Order of two Bloch levels at Γ in a simple cubic lattice with space group P4̄3m

A particle in the infinite continuum has H = −∇² + V, with

V = −0.1 C₁ − 0.05 C₂ + 0.2 C₃
C₁ = cos x + cos y + cos z
C₂ = cos(x + y) + cos(x − y) + cyclic
C₃ = sin x sin y sin z

Lengths are in units of a/2π and energies of (2πħ/a)²/2m, for a cube of side a. Reciprocal vectors G = (h, j, l) have integer entries, and |G|² = h² + j² + l².

At Bloch vector k = (0, 0, 0), sector A is even under (x, y, z) → (y, x, z), and odd under (−y, −x, z). Sector B is odd under (−y, −x, z) and (y, −x, −z). Bound their lowest levels, E_A and E_B, and Δ = E_B − E_A. “+ cyclic” adds the two images, under x → y → z → x, of all the terms before it in its sum.

Bounds are rounded outwards (lower ones down, upper ones up). Percentages, and bounds on Δ for this V, come from the printed numbers.

Term by term V ≥ −(0.1×3 + 0.05×6 + 0.2×1) = −0.8, and subdividing the cell proves V ≥ v = −0.601.

Sector A has symmetrized waves of kinetic energy 1, 2, 2, …, of which 15 are needed.

function | kinetic energy t | mean square
f₁ = sin x + sin y | 1 | 1
f₂ = sin(x + y) | 2 | 1/2
f₃ = sin x sin z + sin y sin z | 2 | 1/2
f₄ = sin x cos z + sin y cos z | 2 | 1/2
f₅ = sin(x + y) cos z | 3 | 1/4
f₆ = sin 2x + sin 2y | 4 | 1
f₇ = sin(2x + y) + sin(x + 2y) | 5 | 1
f₈ = sin 2x sin z + sin 2y sin z | 5 | 1/2
f₉ = sin 2x cos z + sin 2y cos z | 5 | 1/2
f₁₀ = sin(2x − y) − sin(x − 2y) | 5 | 1
f₁₁ = sin(2x + y) sin z + sin(x + 2y) sin z | 6 | 1/2
f₁₂ = sin(2x + y) cos z + sin(x + 2y) cos z | 6 | 1/2
f₁₃ = sin(2x − y) sin z − sin(x − 2y) sin z | 6 | 1/2
f₁₄ = sin(2x + 2y) | 8 | 1/2
f₁₅ = sin(2x + 2y) sin z | 9 | 1/4

C₁f₁ = f₂ + f₄ + (1/2) f₆
C₂f₁ = 2 f₅ + (1/2) f₇ + f₉ + (1/2) f₁₀
C₃f₁ = (1/2) f₃ − (1/4) f₁₁ + (1/4) f₁₃
Vf₁ = −0.1 f₂ + 0.1 f₃ − 0.1 f₄ − 0.1 f₅ − 0.05 f₆ − 0.025 f₇ − 0.05 f₉ − 0.025 f₁₀ − 0.05 f₁₁ + 0.05 f₁₃
C₁f₂ = (1/2) f₁ + f₅ + (1/2) f₇
C₂f₂ = f₄ + (1/2) f₆ + f₁₂ + (1/2) f₁₄
C₃f₂ = (1/4) f₈ − (1/4) f₁₅
Vf₂ = −0.05 f₁ − 0.05 f₄ − 0.1 f₅ − 0.025 f₆ − 0.05 f₇ + 0.05 f₈ − 0.05 f₁₂ − 0.025 f₁₄ − 0.05 f₁₅

So f₁ has energy θ = 1, and squared couplings (after normalization) w₂ = 0.1²/2 = 0.005, w₃ = 0.1²/2 = 0.005, w₄ = 0.1²/2 = 0.005, w₅ = 0.1²/4 = 0.0025, w₆ = 0.05² = 0.0025, w₇ = 0.025² = 0.000625, w₉ = 0.05²/2 = 0.00125, w₁₀ = 0.025² = 0.000625, w₁₁ = 0.05²/2 = 0.00125 and w₁₃ = 0.05²/2 = 0.00125. Orthogonal to f₁ and f₂, H ≥ t + v ≥ 2 − 0.601 = 1.399. So E = 0.9661 is a lower bound if the Schur complement of H − E on f₁ and f₂ is nonnegative. Each other function lowers that by at most the product of its couplings over t + v − E, which leaves [[a, b], [b, c]], with
a = 0.0339 − 0.01/0.4329 − 0.0025/1.4329 − 0.0025/2.4329 − 0.0025/3.4329 − 0.0025/4.4329 ≥ 0.00673
c = 0.51695 − 0.00125/0.4329 − 0.0025/1.4329 − 0.000625/2.4329 − 0.00375/3.4329 − 0.00125/4.4329 − 0.0003125/6.4329 − 0.000625/7.4329 ≥ 0.51055
|b| = |−0.05 − 0.0025/0.4329 − 0.0025/1.4329 − 0.00125/2.4329 − 0.00125/3.4329| ≤ 0.0584
As a > 0 and ac ≥ b², E_A ≥ 0.9661. From above, f₁ + u f₂ has energy (1 − 0.1 u + u²)/(1 + 0.5 u²), and u = 0.1 gives E_A ≤ 0.9951.

Sector B starts at t = 1, 2, 4, …, of which ten are needed.

function | t | mean square
g₁ = cos x − cos y | 1 | 1
g₂ = cos x cos z − cos y cos z | 2 | 1/2
g₃ = cos 2x − cos 2y | 4 | 1
g₄ = cos 2x cos y − cos x cos 2y | 5 | 1/2
g₅ = cos 2x cos z − cos 2y cos z | 5 | 1/2
g₆ = cos x cos 2z − cos y cos 2z | 5 | 1/2
g₇ = cos 2x cos y cos z − cos x cos 2y cos z | 6 | 1/4
g₈ = sin 2x sin y sin z − sin x sin 2y sin z | 6 | 1/4
g₉ = cos 2x cos 2z − cos 2y cos 2z | 8 | 1/2
g₁₀ = sin 2x sin y sin 2z − sin x sin 2y sin 2z | 9 | 1/4

C₁g₁ = g₂ + (1/2) g₃
C₂g₁ = −g₁ + g₄ + g₅
C₃g₁ = (1/2) g₈
Vg₁ = 0.05 g₁ − 0.1 g₂ − 0.05 g₃ − 0.05 g₄ − 0.05 g₅ + 0.1 g₈
C₁g₂ = (1/2) g₁ + (1/2) g₅ + (1/2) g₆
C₂g₂ = −g₂ + (1/2) g₃ + g₇ + (1/2) g₉
C₃g₂ = (1/4) g₁₀
Vg₂ = −0.05 g₁ + 0.05 g₂ − 0.025 g₃ − 0.05 g₅ − 0.05 g₆ − 0.05 g₇ − 0.025 g₉ + 0.05 g₁₀

Here θ = 1 + 0.05 = 1.05, and w₂ = 0.1²/2 = 0.005, w₃ = 0.05² = 0.0025, w₄ = 0.05²/2 = 0.00125, w₅ = 0.05²/2 = 0.00125 and w₈ = 0.1²/4 = 0.0025. Keeping g₁ and g₂, with E = 1.0424 below 4 − 0.601:
a = 0.0076 − 0.0025/2.3566 − 0.0025/3.3566 − 0.0025/4.3566 ≥ 0.00522
c = 0.5038 − 0.000625/2.3566 − 0.0025/3.3566 − 0.000625/4.3566 − 0.0003125/6.3566 − 0.000625/7.3566 ≥ 0.50251
|b| = |−0.05 − 0.00125/2.3566 − 0.00125/3.3566| ≤ 0.05091
As a > 0 and ac ≥ b², E_B ≥ 1.0424. From above, g₁ + u g₂ has energy (1.05 − 0.1 u + 1.025 u²)/(1 + 0.5 u²), and u = 0.1 gives E_B ≤ 1.0451.

So far 0.0473 ≤ Δ ≤ 0.079, which already puts A lower. Now let P project on a sector's n functions of least kinetic energy, listed above or not. Ritz's upper bound ignores the rest. Schur's lower bound keeps the couplings to them, but lowers V to −0.601 among them. Aronszajn's lowers W = V + 0.601 ≥ 0 to WP(PWP)⁻¹PW, and also bounds the second level, which Temple's inequality needs.

sector | n | Ritz (upper) | Schur | Aronszajn | Temple | (upper − best lower)/splitting | time
A | 1 | 1.000 | 0.961 | 0.963 | 0.937 | 59% | 4 ms
A | 4 | 0.9848 | 0.9794 | 0.9795 | 0.9718 | 8.5% | 4 ms
A | 13 | 0.98104 | 0.98043 | 0.98044 | 0.97830 | 0.96% | 5 ms
A | 29 | 0.98051041 | 0.98050948 | 0.98050949 | 0.98050133 | 0.0015% | 7 ms
B | 1 | 1.050 | 1.033 | 1.034 | 1.016 | 26% | 4 ms
B | 3 | 1.0441 | 1.0426 | 1.0426 | 1.0386 | 2.4% | 4 ms
B | 8 | 1.0428333 | 1.0428301 | 1.0428301 | 1.0428104 | 0.0051% | 4 ms
B | 20 | 1.04283046 | 1.04283039 | 1.04283039 | 1.04282963 | 0.00011% | 5 ms

Hence 0.06231998 ≤ Δ ≤ 0.06232097, and A is lower. Among all the levels at this k (uncertified), E_A is shared by bands 3 to 5 and E_B is shared by bands 6 and 7.

First-order perturbation theory gives Δ = 0.05. Second order gives 1 − 0.015/1 − 0.0025/2 − 0.0025/3 − 0.0025/4 − 0.0025/5 ≈ 0.98179 for A, which is provably too high, by about 2.1% of |Δ|. For B it gives 1.05 − 0.005/1 − 0.0025/3 − 0.0025/4 − 0.0025/5 ≈ 1.04304, which is provably too high, by about 0.34% of |Δ|.

By Hellmann–Feynman, ⟨C⟩ is a level's slope in that term's amplitude. Every term has mean 0 in f₁. The means in the converged states are uncertified, and the last column is proved.

term | mean in state A | in g₁ | in state B | Δ without the term
C₁ | 0.24 | 0 | 0.12 | [0.0562, 0.0563]
C₂ | 0.11 | −1 | −0.97 | [0.00987, 0.00988]
C₃ | −0.05 | 0 | −0.01 | [0.0574, 0.0575]